The curvature of the energy in N for hard-core bosons on a square antiprism

The bonds ⟨ij⟩ are 1–2, 1–3, 1–7, 1–8, 2–3, 2–4, 2–8, 3–4, 3–5, 4–5, 4–6, 5–6, 5–7, 6–7, 6–8, 7–8. N bosons, at most one to a site, have H = Σ [V nᵢnⱼ − t(bᵢ†bⱼ + bⱼ†bᵢ)]. With E(N) the lowest eigenvalue, is G = E(N + 1) + E(N − 1) − 2E(N) positive?
  (a) N = 3; t = 1 on 1–2, 1–8, 2–3, 3–4, 4–5, 5–6, 6–7, 7–8 and 2 elsewhere; V = 8 on 1–2, 1–8, 2–3, 3–4, 4–5, 5–6, 6–7, 7–8 and −2 elsewhere
  (b) N = 3; t = 1; V = 3

Bounds are rounded outwards (lower ones down, upper ones up). Percentages come from the rounded numbers as printed.

(a) Take N = 2. No off-diagonal element is positive, so by Perron–Frobenius some ground state is nonnegative and has every symmetry. Up to the site permutations (1 2 3 4 5 6 7 8) and (1 3)(4 8)(5 7), the amplitudes (with their weights) are ψ₁ on 11000000 (8), ψ₂ on 10100000 (8), ψ₃ on 10010000 (8), ψ₄ on 10001000 (4). The weight w counts the configurations that share an amplitude. H is symmetric for the squared norm Σ wψ², and ⟨H⟩ = Σ wψ(Hψ)/Σ wψ². On the amplitudes, H acts as
  (Hψ)₁ = 4ψ₁ − 2ψ₂ − 4ψ₃
  (Hψ)₂ = −2ψ₁ − 2ψ₂ − 2ψ₃ − 4ψ₄
  (Hψ)₃ = −4ψ₁ − 2ψ₂ − 4ψ₃ − 2ψ₄
  (Hψ)₄ = −8ψ₂ − 4ψ₃
For any positive ψ, the lowest level is a weighted average of the entry-by-entry ratios Hψ/ψ, as the overlap of ψ with that nonnegative ground state shows. So the least ratio is a lower bound (Barta), while ⟨H⟩ is an upper bound. ψ = (6, 13, 14, 16) gives Hψ = (−58, −130, −138, −160), with ratios of about −9.67, −10, −9.86, −10. The least gives E(2) ≥ −10, and ⟨H⟩ = (−2784 − 13520 − 15456 − 10240)/(288 + 1352 + 1568 + 1024) = −5250/529 ≤ −9.9243.

Take N = 3. The amplitudes (with their weights) are ψ₁ on 11100000 (8), ψ₂ on 11010000 (16), ψ₃ on 11001000 (16), ψ₄ on 10101000 (8), ψ₅ on 10100100 (8). Now
  (Hψ)₁ = 14ψ₁ − 6ψ₂ − 4ψ₃
  (Hψ)₂ = −3ψ₁ + 5ψ₂ − 5ψ₃ − ψ₄ − 2ψ₅
  (Hψ)₃ = −2ψ₁ − 5ψ₂ + 3ψ₃ − ψ₄ − 3ψ₅
  (Hψ)₄ = −2ψ₂ − 2ψ₃ − 8ψ₄ − 2ψ₅
  (Hψ)₅ = −4ψ₂ − 6ψ₃ − 2ψ₄ − 4ψ₅
ψ = (4, 9, 11, 29, 23) gives Hψ = (−42, −97, −118, −318, −252), with ratios of about −10.5, −10.78, −10.73, −10.97, −10.96. The least gives E(3) ≥ −318/29 ≥ −10.9656, and ⟨H⟩ = (−1344 − 13968 − 20768 − 73776 − 46368)/(128 + 1296 + 1936 + 6728 + 4232) = −9764/895 ≤ −10.9094.

Take N = 4. The amplitudes (with their weights) are ψ₁ on 11110000 (8), ψ₂ on 11101000 (16), ψ₃ on 11100100 (8), ψ₄ on 11011000 (8), ψ₅ on 11010100 (16), ψ₆ on 11010010 (8), ψ₇ on 11001100 (4), ψ₈ on 10101010 (2). Now
  (Hψ)₁ = 20ψ₁ − 2ψ₂ − 4ψ₃ − 4ψ₄
  (Hψ)₂ = −ψ₁ + 8ψ₂ − ψ₃ − ψ₄ − 4ψ₅ − ψ₆
  (Hψ)₃ = −4ψ₁ − 2ψ₂ + 14ψ₃ − 2ψ₅ − 4ψ₆ − 4ψ₇
  (Hψ)₄ = −4ψ₁ − 2ψ₂ + 14ψ₄ − 2ψ₅ − 4ψ₆ − 4ψ₇
  (Hψ)₅ = −4ψ₂ − ψ₃ − ψ₄ − 2ψ₆ − ψ₇ − ψ₈
  (Hψ)₆ = −2ψ₂ − 4ψ₃ − 4ψ₄ − 4ψ₅ + 4ψ₆
  (Hψ)₇ = −8ψ₃ − 8ψ₄ − 4ψ₅ + 16ψ₇
  (Hψ)₈ = −8ψ₅ − 8ψ₈
ψ = (1, 2, 3, 3, 6, 4, 3, 32) gives Hψ = (−8, −19, −6, −6, −57, −36, −24, −304), with ratios −8, −9.5, −2, −2, −9.5, −9, −8, −9.5. The least gives E(4) ≥ −19/2 = −9.5, and ⟨H⟩ = (−64 − 608 − 144 − 144 − 5472 − 1152 − 288 − 19456)/(8 + 64 + 72 + 72 + 576 + 128 + 36 + 2048) = −6832/751 ≤ −9.0972.

Hence G ≥ −9.5 − 10 − 2·(−10.9094) = 2.3188 and G ≤ −9.0972 − 9.9243 − 2·(−10.9656) = 2.9097, a range of 23% of the uncertified numerical value 2.606. So G > 0, and at any chemical potential μ strictly between −0.9094 and 1.4094, E − μN is lower at N = 3 than at 2 or 4.

(b) Take N = 2. Up to the site permutations (1 2 3 4 5 6 7 8) and (1 3)(4 8)(5 7), the amplitudes (with their weights) are ψ₁ on 11000000 (8), ψ₂ on 10100000 (8), ψ₃ on 10010000 (8), ψ₄ on 10001000 (4). Now
  (Hψ)₁ = ψ₁ − 2ψ₂ − 2ψ₃
  (Hψ)₂ = −2ψ₁ + 3ψ₂ − 2ψ₃ − 2ψ₄
  (Hψ)₃ = −2ψ₁ − 2ψ₂ − 2ψ₃ − 2ψ₄
  (Hψ)₄ = −4ψ₂ − 4ψ₃
ψ = (17, 21, 38, 39) gives Hψ = (−101, −125, −230, −236), with ratios of about −5.94, −5.95, −6.05, −6.05. The least gives E(2) ≥ −115/19 ≥ −6.0527, and ⟨H⟩ = (−13736 − 21000 − 69920 − 36816)/(2312 + 3528 + 11552 + 6084) ≤ −6.0262.

Take N = 3. The amplitudes (with their weights) are ψ₁ on 11100000 (8), ψ₂ on 11010000 (16), ψ₃ on 11001000 (16), ψ₄ on 10101000 (8), ψ₅ on 10100100 (8). Now
  (Hψ)₁ = 9ψ₁ − 4ψ₂ − 2ψ₃
  (Hψ)₂ = −2ψ₁ + 5ψ₂ − 3ψ₃ − ψ₄ − ψ₅
  (Hψ)₃ = −ψ₁ − 3ψ₂ − ψ₄ − 2ψ₅
  (Hψ)₄ = −2ψ₂ − 2ψ₃ + 4ψ₄ − 2ψ₅
  (Hψ)₅ = −2ψ₂ − 4ψ₃ − 2ψ₄ + ψ₅
ψ = (10, 17, 31, 19, 34) gives Hψ = (−40, −81, −148, −88, −162), with ratios of about −4, −4.76, −4.77, −4.63, −4.76. The least gives E(3) ≥ −148/31 ≥ −4.7742, and ⟨H⟩ = (−3200 − 22032 − 73408 − 13376 − 44064)/(800 + 4624 + 15376 + 2888 + 9248) ≤ −4.7388.

Take N = 4. The amplitudes (with their weights) are ψ₁ on 11110000 (8), ψ₂ on 11101000 (16), ψ₃ on 11100100 (8), ψ₄ on 11011000 (8), ψ₅ on 11010100 (16), ψ₆ on 11010010 (8), ψ₇ on 11001100 (4), ψ₈ on 10101010 (2). Now
  (Hψ)₁ = 15ψ₁ − 2ψ₂ − 2ψ₃ − 2ψ₄
  (Hψ)₂ = −ψ₁ + 10ψ₂ − ψ₃ − ψ₄ − 2ψ₅ − ψ₆
  (Hψ)₃ = −2ψ₁ − 2ψ₂ + 9ψ₃ − 2ψ₅ − 2ψ₆ − 2ψ₇
  (Hψ)₄ = −2ψ₁ − 2ψ₂ + 9ψ₄ − 2ψ₅ − 2ψ₆ − 2ψ₇
  (Hψ)₅ = −2ψ₂ − ψ₃ − ψ₄ + 7ψ₅ − 2ψ₆ − ψ₇ − ψ₈
  (Hψ)₆ = −2ψ₂ − 2ψ₃ − 2ψ₄ − 4ψ₅ + 9ψ₆
  (Hψ)₇ = −4ψ₃ − 4ψ₄ − 4ψ₅ + 6ψ₇
  (Hψ)₈ = −8ψ₅ + 12ψ₈
ψ = (7, 11, 21, 21, 21, 20, 39, 14) gives Hψ = (−1, −1, −7, −7, −10, −10, −18, 0), with ratios of about −0.14, −0.09, −0.33, −0.33, −0.48, −0.5, −0.46, 0. The least gives E(4) ≥ −1/2 = −0.5, and ⟨H⟩ = (−56 − 176 − 1176 − 1176 − 3360 − 1600 − 2808)/(392 + 1936 + 3528 + 3528 + 7056 + 3200 + 6084 + 392) = −2588/6529 ≤ −0.3963.

Hence G ≥ −0.5 − 6.0527 − 2·(−4.7388) = 2.9249 and G ≤ −0.3963 − 6.0262 − 2·(−4.7742) = 3.1259, a range of 6.6% of the numerical value 3.056. So G > 0, and at any chemical potential μ strictly between 1.3139 and 4.2388, E − μN is lower at N = 3 than at 2 or 4.